Pairing of 8 active electrons in levels of a ring: quasi-spin bounds

Above three frozen levels, the model keeps five levels (m=±3, m=±4, m=±5, m=±6, m=±7) at ε = 0, 7, 16, 27, 40 (in model units), with room for 2, 2, 2, 2, 2 time-reversed pairs. Of the 8 electrons, one in m=±3 and one in m=±5 stay unpaired (seniority 2), and their fixed energy 16 is left out. With p_j pairs in level j, and S₊ = Σ S_j₊ creating a pair in any state,
H = 14 p₂ + 32 p₃ + 54 p₄ + 80 p₅ − G S₊S₋, G = 2.5.
Bound the lowest energy E in this sector.

Bounds are rounded outwards (lower ones down, upper ones up), and the terms that go into them to the safe side. Gaps come from the printed numbers, unless stated otherwise.

Blocking leaves Ω = 1, 2, 1, 2, 2 places for 3 pairs. The levels are quasi-spins 1/2, 1, 1/2, 1, 1, with S_j₊S_j₋ = p_j(Ω_j − p_j + 1). The Fermi sea p = (1, 2, 0, 0, 0) gives E ≤ 28 − 2.5·(1·1 + 2·1) = 20.5. The total quasi-spin is ≤ 4, so its Casimir gives S₊S₋ ≤ 3·6 = 18 and E ≥ 28 − 2.5·18 = −17. The state φ that attains 18 fills each level to 3/8, and has energy (3/8)·328 − 45 ≤ 78.00.

Schur complement. The state φ draws 3 of 8 places without replacement, so its energy variance is (3·5/7)·[20048/8 − (328/8)²] ≤ 1767.858. Orthogonal to φ the quasi-spin is ≤ 3, so S₊S₋ ≤ 2·5 and H ≥ 28 − 2.5·10 = 3. The lower root of (78 − E)(3 − E) = 1767.858 gives E ≥ −15.84.

Cauchy–Schwarz. With weights w = 0.274, 0.386, 0.139, 0.125, 0.076 of sum 1, S₊S₋ ≤ Σ S_j₊S_j₋/w_j, so H ≥ Σ f_j(p_j) with convex f_j:
f₁ = −(2.5/0.274) p(2 − p), increments −9.12
f₂ = 14 p − (2.5/0.386) p(3 − p), increments 1.05, 14.00
f₃ = 32 p − (2.5/0.139) p(2 − p), increments 14.01
f₄ = 54 p − (2.5/0.125) p(3 − p), increments 14.00, 54.00
f₅ = 80 p − (2.5/0.076) p(3 − p), increments 14.21, 80.00
The 3 smallest increments end at 14.00 (next: 14.00) and give p = (1, 2, 0, 0, 0), so E ≥ −9.125 + 15.046 + 0 + 0 + 0 ≥ 5.92.

Two-level pieces. Write H as a sum of four pieces, each with one step of the spectrum and a share of G, so that E is at least the sum of their minima. With q pairs above level k, a piece is tridiagonal in q, for two quasi-spins that Perron–Frobenius makes maximal.
k | piece | quasi-spins | q | lowest ≥
1 | 14 q − 0.025 S₊S₋ | 1/2, 7/2 | 2 to 3 | 27.674
2 | 18 q − 1.425 S₊S₋ | 3/2, 5/2 | 0 to 3 | −7.311
3 | 22 q − 1.025 S₊S₋ | 2, 2 | 0 to 3 | −7.525
4 | 26 q − 0.025 S₊S₋ | 3, 1 | 0 to 2 | −0.301
Piece 1 has diagonal (27.675, 41.625) and off-diagonal −0.025·(√15). Shifted by −27.674, its pivots are 0.00100, 4.6 > 0.
Piece 2 has diagonal (−4.275, 5.175, 20.325, 41.175) and off-diagonal −1.425·(√15, √32, √27). Shifted by 7.311, its pivots are 3.04, 2.45, 1.15, 0.76 > 0.
Piece 4 has diagonal (−0.3, 25.7, 51.8) and off-diagonal −0.025·(√24, √20). Shifted by 0.301, its pivots are 0.00100, 11.0, 52 > 0.
Summing all four, E ≥ 12.53.

Barta. No off-diagonal element of H is positive, so E is at least the least local energy Hψ/ψ of any ψ > 0. With the amplitude Π x_j^p_j on each placement of the 3 pairs, Hψ/ψ = Σ 2ε_j p_j − G[3 + (Σ p_j/x_j)(Σ (Ω_j − p_j) x_j)]. For x = 1, 0.9902, 0.2452, 0.1884, 0.1231, the five lowest of the 22 fillings p and the highest are
(0, 0, 1, 0, 2): 192 − 2.5·(3 + 20.32526·3.3572) ≥ 13.91
(1, 2, 0, 0, 0): 28 − 2.5·(3 + 3.02·0.8682) ≥ 13.94
(1, 1, 1, 0, 0): 46 − 2.5·(3 + 6.089·1.6132) ≥ 13.94
(0, 0, 1, 2, 0): 140 − 2.5·(3 + 14.6941·3.2266) ≥ 13.97
(0, 0, 1, 1, 1): 166 − 2.5·(3 + 17.50964·3.2919) ≥ 14.40
(0, 2, 0, 0, 1): 108 − 2.5·(3 + 10.144·1.7451) ≥ 56.24
So E ≥ 13.91.

The projected BCS state (S₁₊ + 0.11 S₂₊ + 0.038 S₃₊ + 0.01 S₄₊ + 0.007 S₅₊)³|blocked⟩/3! has a squared norm of about 0.000189, the t³ coefficient of (1 + t) (1 + 0.0121 t)² (1 + 0.001444 t) (1 + 0.0001 t)² (1 + 0.000049 t)². It has ⟨p⟩ ≈ 0.999, 1.77, 0.188, 0.0275, 0.0135 and, from unrounded values, Σ 2ε_j⟨p_j⟩ ≤ 33.3958 and ⟨S₊S₋⟩ ≥ 6.03953, so E ≤ 33.3958 − 2.5·6.03953 ≤ 18.297. Barta's least and greatest local energies Hψ/ψ for a converged ψ > 0 (22 components, 10 ms) give 16.983 ≤ E ≤ 16.984, with ⟨p⟩ ≈ 0.972, 1.87, 0.0944, 0.0455, 0.0175. That upper bound is a gain of 3.516 on the sea, of which this projected state misses 37%.

The column G = 2.5 gives the gap from each lower bound above to 16.984, as a share of that gain. The other two use their own gains, and retuned, unrounded bounds.
method | G = 0.625 | G = 2.5 | G = 10 | time
Casimir | 5851% | 967% | 97% | <1 ms
Schur | 13206% | 934% | 38% | <1 ms
Cauchy–Schwarz | 1237% | 315% | 88% | 60 ms
two-level pieces | 161% | 127% | 12% | 50 ms
Barta | 154% | 87% | 7.4% | 40 ms